Is there a bond in the 3dδ state of FH⁹⁺?

An electron in ℝ³ has H = −½Δ − 9/r_A − 1/r_B in atomic units, with A and B fixed R apart. In ξ = (r_A+r_B)/R and η = (r_B−r_A)/R, the level that becomes 3d in the united atom, 3dδ, has axial angular momentum m = 2, no node in ξ and no node in η. With its energy E(R), does W = E + 9/R have a well, or dip under its limit at infinite R?

Bounds are rounded outwards (lower ones down, upper ones up), with R²E rounded down, distances after "good to" up and chords' coefficients to the nearest. The percentage and the limit on t come from the printed numbers, and are rounded down.

At large R, 3dδ becomes A's n = 3 parabolic state with n₁ = 0, n₂ = 0, at −9/2. There W ≈ −9/2 + 8/R + 4/(9R³) (uncertified), which repels at long range through the charges 1 and 8 of the fragments.

With E = −2p²/R², 2r_Ar_B(H−E) is the sum of X = −∂(ξ²−1)∂ + 4/(ξ²−1) + p²(ξ²−1) − 10Rξ on ξ > 1 and Y = −∂(1−η²)∂ + 4/(1−η²) + p²(1−η²) − 8Rη on |η| < 1. X's lowest eigenvalue α and Y's lowest β grow with p and cancel at the level, so 3dδ lies above a trial energy exactly when α + β > 0 there. On Laguerre and Legendre series, X and Y are diagonal plus a sum of squares. Dropping the squares beyond a cut gives exact floors under α and β, and zeroing the coefficients beyond it gives ceilings. At R = 16.6, cuts at N Laguerre and L Legendre terms give:
N | L | W ≥ | W ≤ | above −9/2?
2 | 8 | −10.025 | −3.227 | undecided
2 | 10 | −7.437 | −3.674 | undecided
2 | 12 | −5.240 | −3.906 | undecided
2 | 14 | −4.217 | −3.992 | yes
2 | 16 | −4.042 | −4.014 | yes
2 | 18 | −4.021 | −4.017 | yes

By the virial theorem the product RE falls as R grows, with slope −⟨−½Δ⟩. So a floor under E at R keeps W ≥ −9/2 inwards as far as (RE + 9)/(−9/2). From R = 20:
E(20) ≥ −4.55, so RW ≥ 20×(−4.55) + 9 = −82, good to 18.3.
E(18.3) ≥ −4.56, so RW ≥ 18.3×(−4.56) + 9 = −74.448, good to 16.6.
E(16.6) ≥ −4.57, so RW ≥ 16.6×(−4.57) + 9 = −66.862, good to 14.9.
E(14.9) ≥ −4.57, so RW ≥ 14.9×(−4.57) + 9 = −59.093, good to 13.2.
E(13.2) ≥ −4.58, so RW ≥ 13.2×(−4.58) + 9 = −51.456, good to 11.5.
E(11.5) ≥ −4.59, so RW ≥ 11.5×(−4.59) + 9 = −43.785, good to 9.8.
E(9.8) ≥ −4.61, so RW ≥ 9.8×(−4.61) + 9 = −36.178, good to 8.1.
E(8.1) ≥ −4.63, so RW ≥ 8.1×(−4.63) + 9 = −28.503, good to 6.4.
E(6.4) ≥ −4.66, so RW ≥ 6.4×(−4.66) + 9 = −20.824, good to 4.7.
E(4.7) ≥ −4.71, so RW ≥ 4.7×(−4.71) + 9 = −13.137, good to 3.
E(3) ≥ −4.82, so RW ≥ 3×(−4.82) + 9 = −5.46, good to 1.3.
E(1.3) ≥ −5.13, so RW ≥ 1.3×(−5.13) + 9 = 2.331, which isn't negative.
These 12 steps (0.1 s) prove W ≥ −9/2 for all R ≤ 20. They exclude neither a well above −9/2 nor one beyond 20. The 8/R alone would allow steps of 8/(9/2) ≈ 1.78; the first is 1.7, and the shortest but the last 1.7.

As the lowest level of its symmetry, 3dδ also has a concave R²E, since in lengths scaled by R it is the minimum of expectation values that are linear in R. So its chords are floors, and 5 of them (with coefficients shown rounded) do the same work:
0 to 1: R²E from 0 to −5.23, so W ≥ 3.77/R ≥ 3.7700
1 to 2: R²E from −5.23 to −19.82, so W ≥ 9.36/R² − 5.59/R ≥ −0.4550
2 to 5: R²E from −19.82 to −117.42, so W ≥ 45.2467/R² − 23.5333/R ≥ −3.0600
5 to 10: R²E from −117.42 to −459.96, so W ≥ 225.12/R² − 59.508/R ≥ −3.9326
10 to 20: R²E from −459.96 to −1819.98, so W ≥ 900.06/R² − 127.002/R ≥ −4.4802

At R = 16.6, E ≤ −4.5601 lies at least 0.0601 under −9/2, which is at least 11% of the repulsion 9/16.6. Multiplying both charges by t and dividing R by t multiplies E by t² and the repulsion by t³, so 3dδ would dip under its limit for t < 0.11.